Proving the ground-state spin of a seven-site cluster with 13 bonds as the repulsion varies

The seven sites have one orbital each, and the 13 bonds are 1–2–…–7, 1–5, 1–7, 2–5, 2–7, 3–6, 4–7 and 5–7. The Hamiltonian is H = −t Σ hᵢⱼ + U Σ nᵢ↑nᵢ↓, where hᵢⱼ = Σσ (c†ᵢσ cⱼσ + h.c.) hops along a bond. Here t = 1, so energies are in units of t.

E(S) is the finite model's lowest energy with nine electrons and total spin S. Which spin is lowest at each point of 6 ≤ U ≤ 24?

Lower bounds are rounded down, intervals where the spin is proved are rounded inwards, and those that contain a crossing outwards. Percentages come from the printed intervals.

The one-electron levels are −3.890, −0.899, −0.172, 0, 1, 1.210 and 2.751, so nine free electrons leave an open shell, with one in the orbital at 1. Values on a grid prove nothing in between, but each E is a minimum of functions linear in U, and so is concave. It therefore lies above the chord through any two lower bounds, between their points, and below the straight line ⟨H(U)⟩ of any one trial state, whose slope is that state's number of doubly occupied sites. The lower bounds below come from verified Cholesky factorizations (the numbers of multiplets are 490 for S = 1/2 and 224 for S = 3/2; 0.7 s in all), and the lines from the lowest state at each point, rounded upwards.

U | E(1/2) ≥ | line above E(1/2) | E(3/2) ≥ | line above E(3/2) | other spins ≥
6 | 5.8734 | −7.3037 + 2.1962U | 6.0209 | −6.677 + 2.1164U | 7.2109
8 | 10.1700 | −6.4837 + 2.0818U | 10.2077 | −6.3894 + 2.0747U | 11.2109
10 | 14.3077 | −6.2708 + 2.0579U | 14.3316 | −6.1813 + 2.0513U | 15.2109
12 | 18.4073 | −6.1063 + 2.0429U | 18.4189 | −6.0272 + 2.0372U | 19.2109
16 | 26.5406 | −5.8737 + 2.0259U | 26.5333 | −5.8178 + 2.022U | 27.2109
19 | 32.6070 | −5.7529 + 2.019U | 32.5893 | −5.7124 + 2.0159U | 33.2109
24 | 42.6833 | −5.611 + 2.0123U | 42.6528 | −5.591 + 2.0102U | 43.2109

The lines above E(3/2) from U = 19 and 24 meet at U ≈ 21.29825, at a height of 37.2227. The nearest rival chord, under E(1/2), is at 37.2386 there and clears both ends too, so S = 3/2 on that whole interval. Between U = 12 and 16, the chord under E(3/2) minus the line −6.1063 + 2.0429U above E(1/2) goes from 0.0104 to −0.0468, which gives S = 1/2 from 12 up to 12.72. Between U = 16 and 12, the chord under E(1/2) minus the line −5.8178 + 2.022U above E(3/2) goes from 0.0064 to −0.0389, which gives S = 3/2 from 16 down to 15.44. The points were chosen one at a time, each near the middle of a stretch that was still open, skipping any where the two lowest E(S) nearly tie numerically at both ends. Using every interval's chords and the lines from its two ends, they decide this much:

point added | proved | share of the range left open
6 and 24 | S = 1/2 on (6, 6.91); S = 3/2 on (23.16, 24) | 90%
16 | S = 1/2 on (6, 7.01); S = 3/2 on (15.86, 17.53) and (20.14, 24) | 64%
12 | S = 1/2 on (6, 7.13) and (11.56, 12.72); S = 3/2 on (15.44, 17.53) and (20.14, 24) | 54%
10 | S = 1/2 on (6, 7.24) and (8.82, 12.72); S = 3/2 on (15.44, 17.53) and (20.14, 24) | 38%
19 | S = 1/2 on (6, 7.24) and (8.82, 12.72); S = 3/2 on (15.44, 24) | 24%
8 | S = 1/2 on (6, 12.72); S = 3/2 on (15.44, 24) | 15%

The doublet and the quartet cross somewhere in 12.72 ≤ U ≤ 15.44. At U = 16 their lines' slopes are 2.0259 and 2.022, so raising U favours the quartet.